# What squares of pair operators can't prove: 6 electrons in 5 orbitals of propynal with its C3–H6 bond stretched to 1.30 Å

Propynal (C₃H₂O, SMILES C#CC=O, with its heavy atoms numbered from the left), with its C3–H6 bond stretched from 1.11 to 1.30 Å. It lies in the xy plane. Bond lengths in Å: C3–O 1.20. We keep 6 electrons in 5 localized RHF/6-31G orbitals, and freeze the other 22. Filled in the mean field: 1 = πz(C3–O), 2 = p(O), 3 = σ(C3–H6). Empty: 4 = σ*(C3–H6), 5 = πz*(C3–O).

H = Σ h_pq E_pq + ½ Σ (pq|rs) (E_pq E_rs − δ_qr E_ps), where E_pq = a†_p↑ a_q↑ + a†_p↓ a_q↓. It is defined by these rounded integrals, in units of 5 millihartree, with h_pq = h_qp and (pq|rs) = (qp|rs) = (rs|pq). Any others are zero.
h11 = −581, h22 = −598, h33 = −512, h44 = −386, h55 = −490, h15 = 49, h23 = −29, h24 = 23, h34 = −57
(11|11) = 113, (11|22) = 115, (11|33) = 69, (11|44) = 71, (11|55) = 104, (22|22) = 150, (22|33) = 60, (22|44) = 64, (22|55) = 98, (33|33) = 126, (33|44) = 118, (33|55) = 84, (44|44) = 120, (44|55) = 85, (55|55) = 111
(12|12) = 5, (13|13) = 3, (14|14) = 2, (15|15) = 32, (23|23) = 1, (24|24) = 6, (25|25) = 3, (34|34) = 32, (35|35) = 6, (45|45) = 4
(11|15) = −19, (11|23) = 4, (11|24) = −9, (11|34) = 16, (22|15) = −33, (22|23) = 4, (22|24) = −18, (22|34) = 11, (33|15) = 18, (33|23) = −1, (33|24) = 9, (33|34) = 4, (44|15) = 15, (44|23) = −1, (44|24) = 9, (55|23) = 4, (55|24) = −4, (55|34) = 22
(12|14) = −1, (12|25) = −3, (12|45) = 1, (13|14) = 2, (13|35) = 4, (13|45) = 3, (14|25) = 1, (14|35) = 3, (14|45) = 2, (15|24) = 10, (15|34) = 7, (23|24) = −1, (23|34) = 5, (24|34) = −2, (35|45) = 5

Proved bounds are rounded outwards, and gaps and percentages come from the printed numbers. Means, estimates and other approximate numbers below are rounded one at a time, so a list of them can miss its exact total in the last digit, and one that shows as zero may just be small.

A lower bound L on the lowest energy E of 6 electrons is proved by writing H − L as a sum of squares |A|² = A†A, plus terms that vanish for 6 electrons. Suppose that each A is a linear combination of annihilators and products of two annihilators, or is the adjoint of one. These are the D and Q conditions on the two-electron density matrix. How high can L be? It can't exceed the mean of H under any linear rule for taking means that gives 1 the mean 1, those vanishing terms the mean 0, and each such square a nonnegative mean, even if no state has those means. The aim is to build such a rule by hand, with as low an energy as possible, and then to find a square of another type that rules it out.

## How pairs couple

The mean-field determinant Φ = |22200⟩ has the energy −2·581 − 2·598 − 2·512 + 113 + 150 + 126 + 4·115 + 4·69 + 4·60 − 2·5 − 2·3 − 2·1 = −2035. Let P_pp = a_p↓ a_p↑ and P_pq = a_q↓ a_p↑ + a_p↓ a_q↑ remove singlet pairs, and let R_pq = (√2 a_q↑ a_p↑, a_q↓ a_p↑ + a_q↑ a_p↓, √2 a_q↓ a_p↓) remove a triplet pair. Write P12 for P_pq with p = 1 and q = 2, and so on. Each of these operators with p ≠ q is √2 times a normalized one.

H moves a normalized pair from the filled orbitals i, j to the empty orbitals a, b with the amplitude (ia|jb) + (ib|ja) for a singlet and (ia|jb) − (ib|ja) for a triplet, except that each doubly occupied orbital brings a factor 1/√2. Where that factor occurs once, we use 0.7, which keeps the numbers rational and just shrinks that excitation by 1%.

| singlet from | to 44 | to 45 | to 55 |
| --- | --- | --- | --- |
| 11 | 2 | 0 | 32 |
| 12 | 0 | 11 | 0 |
| 13 | 0 | 10 | 0 |
| 22 | 6 | 0 | 3 |
| 23 | −2.8 | 0 | 0 |
| 33 | 32 | 0 | 6 |

| triplet from | to 45 |
| --- | --- |
| 12 | −9 |
| 13 | −4 |
| 23 | 0 |

## A density matrix that no state has

In a real state, each excitation with the amplitude t has to be paid for with a probability t² of being excited. But pair operators can't tell whether several excitations share the same probability. Choose some filled orbitals and as many empty ones, and let Ω be Φ with all the electrons of the first moved into the second. Match the pairs in the first set one-to-one with those in the second, singlets with singlets and triplets with triplets, and let χ be the sum of those pair excitations of Φ, each with the sign that lowers the energy. Then take means with
ρ = (|Φ⟩⟨Φ| + t |χ⟩⟨Φ| + t |Φ⟩⟨χ| + t² |Ω⟩⟨Ω|)/(1 + t²).
With two or more orbitals in each set, this isn't a positive operator. But if A removes two electrons, with the vectors of coefficients x on the chosen filled pairs and y on the chosen empty ones, then |AΦ| ≥ |x|, |AΩ| ≥ |y| and |⟨Aχ|AΦ⟩| ≤ |x||y|. So the mean of |A|² is at least (|x| − t|y|)²/(1 + t²) ≥ 0. The same holds if A adds two, with x and y exchanged, and operators that add or remove one electron don't see χ at all. With v = −⟨χ|H|Φ⟩, which is the sum of the sizes of the matched amplitudes with each triplet counted three times, and Δ for the energy of Ω above Φ, the mean of H lies (2tv − t²Δ)/(1 + t²) below that in Φ. The best t makes this √(Δ²/4 + v²) − Δ/2. Of the choices that empty just one orbital, the table has only the main ones.

| emptied | filled | v for the best matching | Δ | lowering |
| --- | --- | --- | --- | --- |
| 1 | 5 | 32 | 170 | 5.82 |
| 3 | 4 | 32 | 262 | 3.85 |
| 12 | 45 | 32 + 11 + 6 + 3·9 = 76 | 680 | 8.39 |
| 13 | 45 | 32 + 10 + 32 + 3·4 = 86 | 430 | 16.56 |
| 23 | 45 | 3 + 32 = 35 | 429 | 2.84 |

The best choice has Ω = |02022⟩ and
χ = (−P55†P11 − 0.5 P45†P13 − P44†P33 + 0.5 R45†·R13) Φ.
The best t is the unrounded lowering divided by v, so take t = 0.19. The mean of H is then −2035 − 17.157/1.0361 ≤ −2051.55, and no proof from these squares can give a higher L.

For comparison, diagonalizing gives E ≈ −2046.89, and solving the semidefinite program shows that the best such proof gives L ≈ −2059.67 (both computed, not proved). So the true correlation energy is about 11.89, these squares allow 24.67, and ρ accounts for 36% of the difference.

## Looking for a square that it makes negative

The flaw in ρ is that one rare event, Ω, supports many excitations at once. An operator that undoes one electron's excitation can see that, because it meets every pair excitation that this electron is part of. So try squares of A + Σ c B, where A is E_ia, or the spin vector S_ia = ½ a_i† σ a_a with σ the Pauli matrices, and each B is an excitation E_bj or S_bj. Here i and j are among the orbitals that Ω empties, and a and b among those that it fills. Leaving out the factor 1/(1 + t²), the mean of |E_ia|² is 2t², from Ω, that of |E_bj|² is 2, from Φ, and that of E_ia†E_bj is t m, where m = ⟨χ|E_ai E_bj|Φ⟩. Different B have no cross terms. The best coefficients are therefore c = −t m/2, and leave (2 − Σ m²/2) t². For spin vectors, with m = ⟨χ|S_ai·S_bj|Φ⟩, each 2 becomes 1.5.

| A | m | lowest mean, divided by t² |
| --- | --- | --- |
| E15 | −2 with E51, −4 with E43 | −8.00 |
| E34 | −4 with E51, −2 with E43 | −8.00 |

The lowest mean is exactly zero for the other choices of A, which are E14, E35, S14, S15, S34 and S35.

So ρ fails the G condition. Take the square |E15 + 0.19 E51 + 0.38 E43|². Its values in Φ, between Φ and χ, and in Ω are 0.361, −1.9 and 2, so its mean is
(0.361 − 3.8 t + 2 t²)/(1 + t²) ≈ −0.28.
A square can't have a negative mean in any state, so no state, pure or mixed, has the one- and two-electron density matrices of ρ.

## What such squares add to the proof

A square can raise L only if it is negative under every rule that reaches L, and it stays useful in a tight proof only if it is nearly zero in the true ground state. These can pull apart, so beside each of the most negative ones, up to five in all, try the same operators with the coefficients that make it smallest in the ground state. The last column is the rise in the best L when that one square is allowed too (computed, not proved).

| operator to square | mean with ρ | mean in the ground state | rise in L |
| --- | --- | --- | --- |
| E15 + 0.19 E51 + 0.38 E43 | −0.279 | 0.260 | 0.02 |
| E15 + 0.18 E51 + 0.03 E43 | −0.042 | 0.015 | 1.00 |
| E34 + 0.38 E51 + 0.19 E43 | −0.279 | 0.251 | 0.07 |
| E34 + 0.03 E51 + 0.12 E43 | −0.033 | 0.001 | 1.58 |

## Result

It is proved that squares of pair operators alone can't give a bound above −2051.55 for this Hamiltonian, which is about 23 millihartree below the computed E. With all the squares in the last table they would give about −2057.47, and with every square of a one-electron operator (the full G condition) about −2047.56.

# The same method for 6 electrons in 5 orbitals of propynal with its C3–H6 bond stretched to 1.90 Å

Propynal (C₃H₂O, SMILES C#CC=O, with its heavy atoms numbered from the left), with its C3–H6 bond stretched from 1.11 to 1.90 Å. It lies in the xy plane. Bond lengths in Å: C3–O 1.20. We keep 6 electrons in 5 localized RHF/6-31G orbitals, and freeze the other 22. Filled in the mean field: 1 = πz(C3–O), 2 = p(O), 3 = σ(C3–H6). Empty: 4 = σ*(C3–H6), 5 = πz*(C3–O).

H = Σ h_pq E_pq + ½ Σ (pq|rs) (E_pq E_rs − δ_qr E_ps), where E_pq = a†_p↑ a_q↑ + a†_p↓ a_q↓. It is defined by these rounded integrals, in units of 5 millihartree, with h_pq = h_qp and (pq|rs) = (qp|rs) = (rs|pq). Any others are zero.
h11 = −571, h22 = −584, h33 = −424, h44 = −390, h55 = −467, h15 = 54, h23 = −38, h24 = 40, h34 = −66
(11|11) = 116, (11|22) = 115, (11|33) = 60, (11|44) = 68, (11|55) = 104, (22|22) = 143, (22|33) = 55, (22|44) = 66, (22|55) = 96, (33|33) = 100, (33|44) = 97, (33|55) = 73, (44|44) = 101, (44|55) = 79, (55|55) = 111
(12|12) = 5, (13|13) = 2, (14|14) = 2, (15|15) = 32, (23|23) = 3, (24|24) = 11, (25|25) = 3, (34|34) = 32, (35|35) = 5, (45|45) = 4
(11|15) = −20, (11|23) = 6, (11|24) = −15, (11|34) = 18, (22|15) = −31, (22|23) = 5, (22|24) = −25, (22|34) = 13, (33|15) = 14, (33|24) = 11, (33|34) = 3, (44|15) = 10, (44|24) = 9, (44|34) = 3, (55|15) = 2, (55|23) = 7, (55|24) = −6, (55|34) = 25
(12|13) = 1, (12|14) = −1, (12|25) = −3, (12|35) = 1, (12|45) = 2, (13|14) = 1, (13|35) = 3, (13|45) = 2, (14|25) = 1, (14|35) = 2, (14|45) = 2, (15|23) = 1, (15|24) = 14, (15|34) = 7, (23|24) = −1, (23|34) = 8, (24|34) = −3, (25|35) = 1, (35|45) = 4

A lower bound L on the lowest energy E of 6 electrons is proved by writing H − L as a sum of squares |A|² = A†A, plus terms that vanish for 6 electrons. Suppose that each A is a linear combination of annihilators and products of two annihilators, or is the adjoint of one.

## How pairs couple

The mean-field determinant Φ = |22200⟩ has the energy −2·571 − 2·584 − 2·424 + 116 + 143 + 100 + 4·115 + 4·60 + 4·55 − 2·5 − 2·2 − 2·3 = −1899.

| singlet from | to 44 | to 45 | to 55 |
| --- | --- | --- | --- |
| 11 | 2 | 0 | 32 |
| 12 | 0 | 15 | 0 |
| 13 | 0 | 9 | 0 |
| 22 | 11 | 0 | 3 |
| 23 | −4.2 | 0 | 1.4 |
| 33 | 32 | 0 | 5 |

| triplet from | to 45 |
| --- | --- |
| 12 | −13 |
| 13 | −5 |
| 23 | 0 |

## A density matrix that no state has

Of the choices that empty just one orbital, the table has only the main ones.

| emptied | filled | v for the best matching | Δ | lowering |
| --- | --- | --- | --- | --- |
| 1 | 5 | 32 | 177 | 5.61 |
| 3 | 4 | 32 | 129 | 7.50 |
| 12 | 45 | 32 + 15 + 11 + 3·13 = 97 | 563 | 16.24 |
| 13 | 45 | 32 + 9 + 32 + 3·5 = 88 | 300 | 23.91 |
| 23 | 45 | 3 + 32 = 35 | 299 | 4.04 |

The best choice has Ω = |02022⟩ and
χ = (−P55†P11 − 0.5 P45†P13 − P44†P33 + 0.5 R45†·R13) Φ.
The best t is the unrounded lowering divided by v, so take t = 0.27. The mean of H is then −1899 − 25.65/1.0729 ≤ −1922.90, and no proof from these squares can give a higher L.

For comparison, diagonalizing gives E ≈ −1916.98, and solving the semidefinite program shows that the best such proof gives L ≈ −1937.63 (both computed, not proved). So the true correlation energy is about 17.98, these squares allow 38.63, and ρ accounts for 29% of the difference.

## Looking for a square that it makes negative

| A | m | lowest mean, divided by t² |
| --- | --- | --- |
| E15 | −2 with E51, −4 with E43 | −8.00 |
| E34 | −4 with E51, −2 with E43 | −8.00 |

The lowest mean is exactly zero for the other choices of A, which are E14, E35, S14, S15, S34 and S35.

So ρ fails the G condition. Take the square |E15 + 0.27 E51 + 0.54 E43|². Its values in Φ, between Φ and χ, and in Ω are 0.729, −2.7 and 2, so its mean is
(0.729 − 5.4 t + 2 t²)/(1 + t²) ≈ −0.54.
A square can't have a negative mean in any state, so no state, pure or mixed, has the one- and two-electron density matrices of ρ.

## What such squares add to the proof

The last column is the rise in the best L when that one square is allowed too (computed, not proved).

| operator to square | mean with ρ | mean in the ground state | rise in L |
| --- | --- | --- | --- |
| E15 + 0.27 E51 + 0.54 E43 | −0.544 | 0.527 | 0.01 |
| E15 + 0.16 E51 + 0.04 E43 | −0.055 | 0.034 | 0.14 |
| E34 + 0.54 E51 + 0.27 E43 | −0.544 | 0.510 | 0.04 |
| E34 + 0.03 E51 + 0.24 E43 | −0.057 | 0.012 | 1.67 |

## Result

It is proved that squares of pair operators alone can't give a bound above −1922.90 for this Hamiltonian, which is about 30 millihartree below the computed E. With all the squares in the last table they would give about −1935.83, and with every square of a one-electron operator (the full G condition) about −1917.70.

# The same method for 6 electrons in 5 orbitals of propynal with its C3–H6 bond stretched to 2.35 Å

Propynal (C₃H₂O, SMILES C#CC=O, with its heavy atoms numbered from the left), with its C3–H6 bond stretched from 1.11 to 2.35 Å. It lies in the xy plane. Bond lengths in Å: C3–O 1.20. We keep 6 electrons in 5 localized RHF/6-31G orbitals, and freeze the other 22. Filled in the mean field: 1 = πz(C3–O), 2 = p(O), 3 = σ(C3–H6). Empty: 4 = σ*(C3–H6), 5 = πz*(C3–O).

H = Σ h_pq E_pq + ½ Σ (pq|rs) (E_pq E_rs − δ_qr E_ps), where E_pq = a†_p↑ a_q↑ + a†_p↓ a_q↓. It is defined by these rounded integrals, in units of 5 millihartree, with h_pq = h_qp and (pq|rs) = (qp|rs) = (rs|pq). Any others are zero.
h11 = −566, h22 = −575, h33 = −383, h44 = −384, h55 = −455, h15 = 55, h23 = −43, h24 = 51, h34 = −71
(11|11) = 118, (11|22) = 114, (11|33) = 55, (11|44) = 67, (11|55) = 103, (22|22) = 138, (22|33) = 53, (22|44) = 68, (22|55) = 94, (33|33) = 88, (33|44) = 86, (33|55) = 68, (44|44) = 91, (44|55) = 77, (55|55) = 111
(12|12) = 5, (13|13) = 1, (14|14) = 2, (15|15) = 31, (23|23) = 4, (24|24) = 14, (25|25) = 3, (34|34) = 32, (35|35) = 4, (45|45) = 4
(11|15) = −21, (11|23) = 8, (11|24) = −18, (11|34) = 19, (22|15) = −29, (22|23) = 6, (22|24) = −28, (22|34) = 15, (33|15) = 12, (33|24) = 11, (33|34) = 2, (44|15) = 7, (44|23) = 1, (44|24) = 7, (44|34) = 4, (55|15) = 3, (55|23) = 9, (55|24) = −7, (55|34) = 27
(12|13) = 1, (12|14) = −1, (12|25) = −3, (12|35) = 1, (12|45) = 2, (13|14) = 1, (13|35) = 2, (13|45) = 2, (14|25) = 2, (14|35) = 2, (14|45) = 1, (15|23) = 2, (15|24) = 15, (15|34) = 7, (23|24) = −1, (23|34) = 10, (24|34) = −3, (25|35) = 1, (35|45) = 4

A lower bound L on the lowest energy E of 6 electrons is proved by writing H − L as a sum of squares |A|² = A†A, plus terms that vanish for 6 electrons. Suppose that each A is a linear combination of annihilators and products of two annihilators, or is the adjoint of one.

## How pairs couple

The mean-field determinant Φ = |22200⟩ has the energy −2·566 − 2·575 − 2·383 + 118 + 138 + 88 + 4·114 + 4·55 + 4·53 − 2·5 − 2·1 − 2·4 = −1836.

| singlet from | to 44 | to 45 | to 55 |
| --- | --- | --- | --- |
| 11 | 2 | 0 | 31 |
| 12 | 0 | 17 | 0 |
| 13 | 0 | 9 | 0 |
| 22 | 14 | 0 | 3 |
| 23 | −4.2 | 0 | 1.4 |
| 33 | 32 | 0 | 4 |

| triplet from | to 45 |
| --- | --- |
| 12 | −13 |
| 13 | −5 |
| 23 | 0 |

## A density matrix that no state has

Of the choices that empty just one orbital, the table has only the main ones.

| emptied | filled | v for the best matching | Δ | lowering |
| --- | --- | --- | --- | --- |
| 1 | 5 | 31 | 185 | 5.06 |
| 3 | 4 | 32 | 87 | 10.50 |
| 12 | 45 | 31 + 17 + 14 + 3·13 = 101 | 526 | 18.73 |
| 13 | 45 | 31 + 9 + 32 + 3·5 = 87 | 262 | 26.26 |
| 23 | 45 | 3 + 32 = 35 | 260 | 4.63 |

The best choice has Ω = |02022⟩ and
χ = (−P55†P11 − 0.5 P45†P13 − P44†P33 + 0.5 R45†·R13) Φ.
The best t is the unrounded lowering divided by v, so take t = 0.3. The mean of H is then −1836 − 28.62/1.09 ≤ −1862.25, and no proof from these squares can give a higher L.

For comparison, diagonalizing gives E ≈ −1857.84, and solving the semidefinite program shows that the best such proof gives L ≈ −1877.81 (both computed, not proved). So the true correlation energy is about 21.84, these squares allow 41.81, and ρ accounts for 22% of the difference.

## Looking for a square that it makes negative

| A | m | lowest mean, divided by t² |
| --- | --- | --- |
| E15 | −2 with E51, −4 with E43 | −8.00 |
| E34 | −4 with E51, −2 with E43 | −8.00 |

The lowest mean is exactly zero for the other choices of A, which are E14, E35, S14, S15, S34 and S35.

So ρ fails the G condition. Take the square |E15 + 0.3 E51 + 0.6 E43|². Its values in Φ, between Φ and χ, and in Ω are 0.9, −3 and 2, so its mean is
(0.9 − 6 t + 2 t²)/(1 + t²) ≈ −0.66.
A square can't have a negative mean in any state, so no state, pure or mixed, has the one- and two-electron density matrices of ρ.

## What such squares add to the proof

The last column is the rise in the best L when that one square is allowed too (computed, not proved).

| operator to square | mean with ρ | mean in the ground state | rise in L |
| --- | --- | --- | --- |
| E15 + 0.3 E51 + 0.6 E43 | −0.661 | 0.622 | 0.01 |
| E15 + 0.15 E51 + 0.04 E43 | −0.044 | 0.039 | 0.01 |
| E34 + 0.6 E51 + 0.3 E43 | −0.661 | 0.650 | 0.02 |
| E34 + 0.04 E51 + 0.34 E43 | −0.082 | 0.029 | 0.76 |

## Result

It is proved that squares of pair operators alone can't give a bound above −1862.25 for this Hamiltonian, which is about 22 millihartree below the computed E. With all the squares in the last table they would give about −1877.01, and with every square of a one-electron operator (the full G condition) about −1858.64.